Sharing out the kinetic energy in BeHe₂H₂⁹⁺ as a pentagon

Nuclei 1–5, of charges 1, 2, 1, 2, 4, are fixed in order around a regular pentagon of side 0.6 about the origin of the xy plane, with 1 on the x axis. An electron in ℝ³, at distances r₁, …, r₅ from them, has H = −½Δ − 1/r₁ − 2/r₂ − 1/r₃ − 2/r₄ − 4/r₅ in atomic units. How well do fragments of fewer than 5 nuclei bound its ground energy E from below?

Bounds are rounded outwards (lower ones down, upper ones up). Gaps, and the percentages of them closed, come from the printed bounds.

The point group is Cs, and no two sites are equivalent. The distances are
site | to 1 | to 2 | to 3 | to 4 | to 5
1 | 0 | 0.6 | 0.971 | 0.971 | 0.6
2 | 0.6 | 0 | 0.6 | 0.971 | 0.971
3 | 0.971 | 0.6 | 0 | 0.6 | 0.971
4 | 0.971 | 0.971 | 0.6 | 0 | 0.6
5 | 0.6 | 0.971 | 0.971 | 0.6 | 0

If H is an average of Hamiltonians with charges on fewer sites, E is at least the average of their ground energies, since H's ground state is a trial state for each of these fragments. Single atoms do best with charge 10 each and the weights 1/10, 1/5, 1/10, 1/5 and 2/5, which gives E ≥ −50. For more sites, a search with linear programs picks weights, and charges in steps of 0.5. Beyond pairs it skips some sets of sites, favouring the most spread out. Pairs are certified in spheroidal coordinates, larger fragments by Birman–Schwinger.

With nearest-neighbour pairs:
−½Δ − 4/r₁ − 6/r₂ (sites 0.6 apart) ≥ −25.03, weight 1/12
−½Δ − 4/r₁ − 6/r₅ (sites 0.6 apart) ≥ −25.03, weight 1/6
−½Δ − 6/r₂ − 4/r₃ (sites 0.6 apart) ≥ −25.03, weight 1/4
−½Δ − 4/r₄ − 6/r₅ (sites 0.6 apart) ≥ −25.03, weight 1/2
The charges add up: (1/12)(4) + (1/6)(4) = 1 on {1}; (1/12)(6) + (1/4)(6) = 2 on {2}; (1/4)(4) = 1 on {3}; (1/2)(4) = 2 on {4}; (1/6)(6) + (1/2)(6) = 4 on {5}. So E ≥ −(1/12)(25.03) − (1/6)(25.03) − (1/4)(25.03) − (1/2)(25.03) ≥ −25.03.

With all pairs:
−½Δ − 5/r₁ − 5/r₄ (sites 0.971 apart) ≥ −18.33, weight 1/5
−½Δ − 5/r₂ − 5/r₅ (sites 0.971 apart) ≥ −18.33, weight 2/5
−½Δ − 5/r₃ − 5/r₅ (sites 0.971 apart) ≥ −18.33, weight 1/5
−½Δ − 5/r₄ − 5/r₅ (sites 0.6 apart) ≥ −22.78, weight 1/5
The charges add up: (1/5)(5) = 1 on {1}; (2/5)(5) = 2 on {2}; (1/5)(5) = 1 on {3}; (1/5)(5) + (1/5)(5) = 2 on {4}; (2/5)(5) + (1/5)(5) + (1/5)(5) = 4 on {5}. So E ≥ −(1/5)(18.33) − (2/5)(18.33) − (1/5)(18.33) − (1/5)(22.78) ≥ −19.22.

With triples:
−½Δ − 3/r₁ − 3/r₃ − 4/r₅ (sites 0.971, 0.6, 0.971 apart) ≥ −16.86, weight 1/3
−½Δ − 3/r₂ − 3/r₄ − 4/r₅ (sites 0.971, 0.971, 0.6 apart) ≥ −16.86, weight 2/3
The charges add up: (1/3)(3) = 1 on {1}; (2/3)(3) = 2 on {2}; (1/3)(3) = 1 on {3}; (2/3)(3) = 2 on {4}; (1/3)(4) + (2/3)(4) = 4 on {5}. So E ≥ −(1/3)(16.86) − (2/3)(16.86) ≥ −16.86.

With quadruples:
−½Δ − 0.5/r₁ − 3/r₂ − 2/r₄ − 4/r₅ (sites 0.6, 0.971, 0.6, 0.971, 0.971, 0.6 apart) ≥ −15.62, weight 2/3
−½Δ − 2/r₁ − 3/r₃ − 2/r₄ − 4/r₅ (sites 0.971, 0.971, 0.6, 0.6, 0.971, 0.6 apart) ≥ −18.34, weight 1/3
The charges add up: (2/3)(0.5) + (1/3)(2) = 1 on {1}; (2/3)(3) = 2 on {2}; (1/3)(3) = 1 on {3}; (2/3)(2) + (1/3)(2) = 2 on {4}; (2/3)(4) + (1/3)(4) = 4 on {5}. So E ≥ −(2/3)(15.62) − (1/3)(18.34) ≥ −16.53.

All 5 nuclei together, with 10 Sturmian shells each, give −16.49 ≤ E ≤ −16.38 in 2.0 s. Gaps are measured from −16.38.
fragments | site sets tried | lower | gap/(−E) | previous gap closed | added time
atoms | 5 | −50 | 205% | – | –
nearest-neighbour pairs | 5 | −25.03 | 53% | 74% | 0.6 s
all pairs | 10 | −19.22 | 17% | 67% | 0.3 s
triples | 5 | −16.86 | 2.9% | 83% | 10 s
quadruples | 4 | −16.53 | 0.92% | 69% | 26 s
About 20% of the last gap is slack in the fragments' own floors, judging by uncertified energies.

By weight, the chosen pairs are 0.897 apart, against 0.786 over all 10 pairs. Searching again without one pair takes −19.22 to −22.98 for {2,5}, −22.17 for {4,5}, −20.11 for {1,4} and −20.11 for {3,5}. The pair bound lets each fragment choose its own state, with these uncertified moments:
state | ⟨−½Δ⟩ | ⟨1/r⟩ at 1 | ⟨1/r⟩ at 2 | ⟨1/r⟩ at 3 | ⟨1/r⟩ at 4 | ⟨1/r⟩ at 5
{1,4}, charges 5, 5 | 11.0 | 2.93 | – | – | 2.93 | –
{2,5}, charges 5, 5 | 11.0 | – | 2.93 | – | – | 2.93
{3,5}, charges 5, 5 | 11.0 | – | – | 2.93 | – | 2.93
{4,5}, charges 5, 5 | 11.9 | – | – | – | 3.46 | 3.46
all 5 | 7.8 | 1.71 | 1.17 | 1.20 | 1.91 | 3.80
On average they pay 11.2 of kinetic energy for 30.4 of attraction, where the real state pays 7.8 for 24.2.